Barta and Temple with polynomials for a quadratic-plus-quartic potential in a disc

(a) A particle in the unit disc, with ψ = 0 on the boundary, has H = −∇² + V with V = 2r² + 30r⁴ (ħ²/2m = 1). E₀ is its lowest energy with angular momentum ℓ = 1. Enclose E₀.
(b) As in (a), with V = 4r² + 30r⁴.
(c) As in (a), with V = 12r² + 30r⁴.

Bounds are rounded outwards (lower ones down, upper ones up), the second level without V is rounded down, and energy variances are rounded up. Gaps and percentages come from the rounded numbers as printed.

(a) Writing ψ = re^(iθ)f(r) makes f a radial function in 4 dimensions, with ∇²f = f″ + 3f′/r and weight r³.

If f > 0 inside, Barta's inequality gives E₀ ≥ inf U, where U = Hf/f.

For f = (1 − r²)(1 − r²/2) = 1 − 3r²/2 + r⁴/2, Hf = 12 − 10r² + 27r⁴ − 44r⁶ + 15r⁸, and
  (2 − r²)(U − 12) = 16r² + 58r⁴ − 30r⁶ = r⁴(58 − 30r²) + 16r² ≥ 0
so E₀ ≥ 12.

For f = (1 − r²)(1 − 34r²/25 + 33r⁴/50) = 1 − 59r²/25 + 101r⁴/50 − 33r⁶/50, Hf = 472/25 − 1162r²/25 + 1424r⁴/25 − 1669r⁶/25 + 1482r⁸/25 − 99r¹⁰/5, and
  (1 − r)(1 + r)(50 − 68r² + 33r⁴)(U − 75/4) = 13/2 − 223r²/2 + 3817r⁴/4 − 10877r⁶/4 + 2964r⁸ − 990r¹⁰ = (r² − 7/12)²[(r² − 1/10)²(1611 − 990r²) + 139/100 + 2409r²/40] + 157/288 + 183r²/128 + 4r⁴ ≥ 0
so E₀ ≥ 75/4 = 18.75.

Without V the second level of this sector is j² > 49, with j the second zero of the Bessel function of order 1. As
  V = 2r² + 30r⁴ ≥ 0
H's second level is E₁ ≥ 49 = ρ. If E₁ ≥ ρ, then (H − E₀)(H − ρ) ≥ 0, so a state of mean energy η < ρ and variance σ² gives Temple's bounds η − σ²/(ρ − η) ≤ E₀ ≤ η.

For f = 1 − 9r²/4 + 7r⁴/4 − r⁶/2, (H − 19)f = −1 + 11r²/4 + 65r⁴/4 − 109r⁶/2 + 103r⁸/2 − 15r¹⁰. Averaging over the normalized measure, ⟨rⁿ⟩ = 4/(n + 4). Then
  ‖f‖² = ⟨1 − 9r²/2 + 137r⁴/16 − 71r⁶/8 + 85r⁸/16 − 7r¹⁰/4 + r¹²/4⟩ = 1 − 3 + 137/32 − 71/20 + 85/48 − 1/2 + 1/16 = 31/480
  (f, (H − 19)f) = ⟨−1 + 5r² + 133r⁴/16 − 343r⁶/4 + 3219r⁸/16 − 1875r¹⁰/8 + 1209r¹²/8 − 52r¹⁴ + 15r¹⁶/2⟩ = −1 + 10/3 + 133/32 − 343/10 + 1073/16 − 1875/28 + 1209/32 − 104/9 + 3/2 = 17/1260
  ‖(H − 19)f‖² = ⟨1 − 11r²/2 − 399r⁴/16 + 1587r⁶/8 − 2219r⁸/16 − 1458r¹⁰ + 9123r¹²/2 − 6101r¹⁴ + 17149r¹⁶/4 − 1545r¹⁸ + 225r²⁰⟩ = 1 − 11/3 − 399/32 + 1587/20 − 2219/48 − 2916/7 + 9123/8 − 12202/9 + 17149/20 − 3090/11 + 75/2 = 5779/110880
so η = 19 + (17/1260)/(31/480) = 12505/651 and σ² = (5779/110880)/(31/480) − (136/651)² < 0.764. Thus E₀ ≥ 12505/651 − 0.764/(49 − 12505/651) > 19.1832.

So 19.1832 ≤ E₀ ≤ 19.2090, a gap of 0.17% of the kinetic energy (15.2). Numerically (uncertified) E₀ ≈ 19.19523. On the same scale the lower bounds 12.0000, 18.7500 and 19.1832 miss it by 47%, 2.9% and 0.079%, and the upper by 0.091%.

(b) For f = (1 − r²)(1 − r²/2) = 1 − 3r²/2 + r⁴/2, Hf = 12 − 8r² + 24r⁴ − 43r⁶ + 15r⁸, and
  (2 − r²)(U − 12) = 20r² + 56r⁴ − 30r⁶ = r⁴(56 − 30r²) + 20r² ≥ 0
so E₀ ≥ 12.

For f = (1 − r²)(1 − 17r²/12 + 3r⁴/4) = 1 − 29r²/12 + 13r⁴/6 − 3r⁶/4, Hf = 58/3 − 48r² + 169r⁴/3 − 383r⁶/6 + 62r⁸ − 45r¹⁰/2, and
  (1 − r)(1 + r)(12 − 17r² + 9r⁴)(U − 115/6) = 2 − 121r²/6 + 533r⁴/3 − 1187r⁶/2 + 744r⁸ − 270r¹⁰ = (r² − 1/2)²[(r² − 1/12)²(429 − 270r²) + 67/16 + 171r²/8] + 5/24 ≥ 0
so E₀ ≥ 115/6 > 19.166.

As
  V = 4r² + 30r⁴ ≥ 0
H's second level is E₁ ≥ 49 = ρ.

For f = 1 − 9r²/4 + 7r⁴/4 − r⁶/2, (H − 20)f = −2 + 7r² + 10r⁴ − 101r⁶/2 + 101r⁸/2 − 15r¹⁰. Averaging over the normalized measure, ⟨rⁿ⟩ = 4/(n + 4). Then
  ‖f‖² = ⟨1 − 9r²/2 + 137r⁴/16 − 71r⁶/8 + 85r⁸/16 − 7r¹⁰/4 + r¹²/4⟩ = 1 − 3 + 137/32 − 71/20 + 85/48 − 1/2 + 1/16 = 31/480
  (f, (H − 20)f) = ⟨−2 + 23r²/2 − 37r⁴/4 − 239r⁶/4 + 1425r⁸/8 − 222r¹⁰ + 1179r¹²/8 − 103r¹⁴/2 + 15r¹⁶/2⟩ = −2 + 23/3 − 37/8 − 239/10 + 475/8 − 444/7 + 1179/32 − 103/9 + 3/2 = −127/10080
  ‖(H − 20)f‖² = ⟨4 − 28r² + 9r⁴ + 342r⁶ − 809r⁸ − 243r¹⁰ + 13401r¹²/4 − 10801r¹⁴/2 + 16261r¹⁶/4 − 1515r¹⁸ + 225r²⁰⟩ = 4 − 56/3 + 9/2 + 684/5 − 809/3 − 486/7 + 13401/16 − 10801/9 + 16261/20 − 3030/11 + 75/2 = 4709/55440
so η = 20 + (−127/10080)/(31/480) = 12893/651 and σ² = (4709/55440)/(31/480) − (127/651)² < 1.28. Thus E₀ ≥ 12893/651 − 1.28/(49 − 12893/651) > 19.761.

So 19.761 ≤ E₀ ≤ 19.805, a gap of 0.29% of the kinetic energy (15.2). Numerically (uncertified) E₀ ≈ 19.7761. On the same scale the lower bounds 12.000, 19.166 and 19.761 miss it by 51%, 4.0% and 0.099%, and the upper by 0.19%.

(c) For f = (1 − r²)(1 − r²/2) = 1 − 3r²/2 + r⁴/2, Hf = 12 + 12r⁴ − 39r⁶ + 15r⁸, and
  (2 − r²)(U − 12) = 36r² + 48r⁴ − 30r⁶ = r⁴(48 − 30r²) + 36r² ≥ 0
so E₀ ≥ 12.

For f = (1 − r²)(1 − 8r²/5 + r⁴) = 1 − 13r²/5 + 13r⁴/5 − r⁶, Hf = 104/5 − 252r²/5 + 234r⁴/5 − 234r⁶/5 + 66r⁸ − 30r¹⁰, and
  (1 − r)(1 + r)(5 − 8r² + 5r⁴)(U − 41/2) = 3/2 + 29r²/2 − 65r⁴/2 − 263r⁶/2 + 330r⁸ − 150r¹⁰ = (r² − 1/2)²[r⁴(180 − 150r²) + 86r² + 4] + (9/2)(r² − 1/3)² ≥ 0
so E₀ ≥ 41/2 = 20.5.

As
  V = 12r² + 30r⁴ ≥ 0
H's second level is E₁ ≥ 49 = ρ.

For f = 1 − 3r²/2 + r⁴/2, (H − 24)f = −12 + 36r² − 39r⁶ + 15r⁸. Averaging over the normalized measure, ⟨rⁿ⟩ = 4/(n + 4). Then
  ‖f‖² = ⟨1 − 3r² + 13r⁴/4 − 3r⁶/2 + r⁸/4⟩ = 1 − 2 + 13/8 − 3/5 + 1/12 = 13/120
  (f, (H − 24)f) = ⟨−12 + 54r² − 60r⁴ − 21r⁶ + 147r⁸/2 − 42r¹⁰ + 15r¹²/2⟩ = −12 + 36 − 30 − 42/5 + 49/2 − 12 + 15/8 = −1/40
  ‖(H − 24)f‖² = ⟨144 − 864r² + 1296r⁴ + 936r⁶ − 3168r⁸ + 1080r¹⁰ + 1521r¹² − 1170r¹⁴ + 225r¹⁶⟩ = 144 − 576 + 648 + 1872/5 − 1056 + 2160/7 + 1521/4 − 260 + 45 = 1151/140
so η = 24 + (−1/40)/(13/120) = 309/13 and σ² = (1151/140)/(13/120) − (3/13)² < 75.9. Thus E₀ ≥ 309/13 − 75.9/(49 − 309/13) > 20.7.

So 20.7 ≤ E₀ ≤ 23.8, a gap of 20% of the kinetic energy (15.6). Numerically (uncertified) E₀ ≈ 22.04. On the same scale the lower bounds 12.0, 20.5 and 20.7 miss it by 64%, 9.9% and 8.6%, and the upper by 11%.